Moment bounds for ions of spin 1/2 and 1 joined by a ligand at 95°

The cluster has five orbitals and seven electrons, with model parameters in eV:
- ion A: orbital d₁ at ε = −4; U = 8
- ligand L: orbitals x and y at ε = −6; U = 3, J = 0.6
- ion B: orbitals d₁ and d₂ at ε = −10; U = 8, J = 1
Each atom has Σ εᵢnᵢ + U Σ nᵢ↑nᵢ↓, plus Kanamori's (U − 5J/2)nᵢnⱼ − 2J Sᵢ·Sⱼ + J(c†ᵢ↑c†ᵢ↓cⱼ↓cⱼ↑ + h.c.) for each pair of its orbitals. The hopping −t Σσ (c†ᵢσ cⱼσ + h.c.) has t = 0.74 for A(d₁)–L(x); t = −0.74 for B(d₁)–L(x); t = 0.68 for A(d₁)–L(y) and B(d₁)–L(y); t = −0.1 for A(d₁)–B(d₁).

E(S) is this finite model's lowest energy with total spin S, measured from −31 eV, the rounded minimum without hopping. Do high-degree operators on single atoms or bilinears between atoms give the better lower bound?

Bounds are rounded outwards (lower ones down, upper ones up). Gaps and percentages come from the printed numbers, and those marked ≤ are rounded up.

Writing n(s) for n electrons with spin s, the interacting atoms have these lowest energies at and near their fillings:
- A: 0(0) at 0; 1(1/2) at −4; 2(0) at 0
- L: 2(0) at −9.6; 2(1) at −10.8; 3(1/2) at −12; 4(0) at −12
- B: 1(1/2) at −10; 2(0) at −13; 2(1) at −15; 3(1/2) at −11

Without hopping, a lowest state has 1(1/2) on A, 4(0) on L and 2(1) on B, at −4 − 12 − 15. With it, numerical eigenvectors give E(1/2) ≤ −0.47397 and E(3/2) ≤ −0.47448. For certified lower bounds we minimize ⟨H⟩ over symmetric moments that make ⟨X†Y⟩ positive semidefinite for X and Y in one list for the whole cluster, in a state annihilated by Σnᵢ − 7, by the total Sᶻ − S and S⁺, and by operators that lead to an impossible sector. The list always has 1, c, c† and the bilinears within each atom.

One route adds the bilinears between atoms, which gives the D, Q and G conditions. The other makes each interacting atom's density matrix positive, and adds the spin-½ parts of its cubic operators c†cc and quintic ones c†c†ccc, with adjoints, in which just one orbital, a hopping one, appears an odd number of times. For example, with L's orbitals numbered in order, the commutator of c₁↑ with that atom's energy is −6c₁↑ + 3n₁↓c₁↑ + 1.2n₂↑c₁↑ + 1.8n₂↓c₁↑ − 0.6S⁻₂c₁↓ + 0.6c†₁↓c₂↓c₂↑. Spin dressing adds Sᶻc↑ + S⁻c↓, with an ion's spin and another atom's hopping electron.

constraints | moments for each S | seconds | E(1/2) ≥ | E(3/2) ≥ | gap/|E(1/2)|
atomic density matrices | 127, 127 | 0.2 | −0.618 | −0.4775 | 30%
those + cubic | 277, 277 | 0.6 | −0.4963 | −0.47450 | 4.7%
those + cubic + quintic | 549, 549 | 1.7 | −0.4947 | −0.47449 | 4.4%
DQG | 273, 273 | 0.3 | −0.47398 | −0.47449 | ≤0.01%
DQG + atomic density matrices | 285, 285 | 0.8 | −0.47398 | −0.47449 | ≤0.01%
both routes | 645, 645 | 2.4 | −0.47398 | −0.47449 | ≤0.01%
both + spin dressing | 847, 847 | 5.1 | −0.47398 | −0.47449 | ≤0.01%

For the doublet, which hopping takes down to −0.474 eV, DQG ends within 0.01 meV, while the atomic route leaves 20.73 meV. The trial states put the doublet 0.51 meV above the quartet, and the table proves at least 0.5 meV. These are some uncertified optimal moments for S = 1/2, each rounded on its own, where a hop is Σσ (c†c + h.c.).

mean of | first row | with cubic | DQG | last row | trial state, symmetrized
electrons in A(d₁) | 1.000 | 1.019 | 1.051 | 1.051 | 1.051
electrons in L(x) | 1.980 | 1.938 | 1.947 | 1.947 | 1.947
electrons in L(y) | 1.902 | 1.944 | 1.951 | 1.951 | 1.951
electrons in B(d₁) | 1.000 | 1.032 | 1.051 | 1.051 | 1.051
electrons in B(d₂) | 1.118 | 1.066 | 1.000 | 1.000 | 1.000
spin squared on A | 0.750 | 0.736 | 0.711 | 0.711 | 0.711
spin squared on B | 1.851 | 1.875 | 1.936 | 1.936 | 1.936
hop A(d₁)–L(x) | 0.106 | 0.344 | 0.312 | 0.312 | 0.312
hop A(d₁)–L(y) | 0.582 | 0.342 | 0.310 | 0.310 | 0.310
hop A(d₁)–B(d₁) | −1.446 | −0.098 | −0.056 | −0.056 | −0.056
hop L(x)–B(d₁) | −0.104 | −0.333 | −0.312 | −0.312 | −0.312
spin product of A and B | −0.900 | −0.904 | −0.924 | −0.924 | −0.924

Scaling every hopping changes the comparison as follows, leaving out S = 3/2 (within 1 meV throughout).

S | factor | E(S) ≤ | with cubic | gap | DQG | gap
1/2 | 0.25 | −0.031605 | −0.03190 | 0.93% | −0.031606 | ≤0.01%
1/2 | 0.5 | −0.12460 | −0.1268 | 1.8% | −0.12461 | ≤0.01%
1/2 | 2 | −1.63978 | −1.838 | 12% | −1.63982 | ≤0.01%
1/2 | 4 | −5.41102 | −5.838 | 7.9% | −5.41192 | 0.017%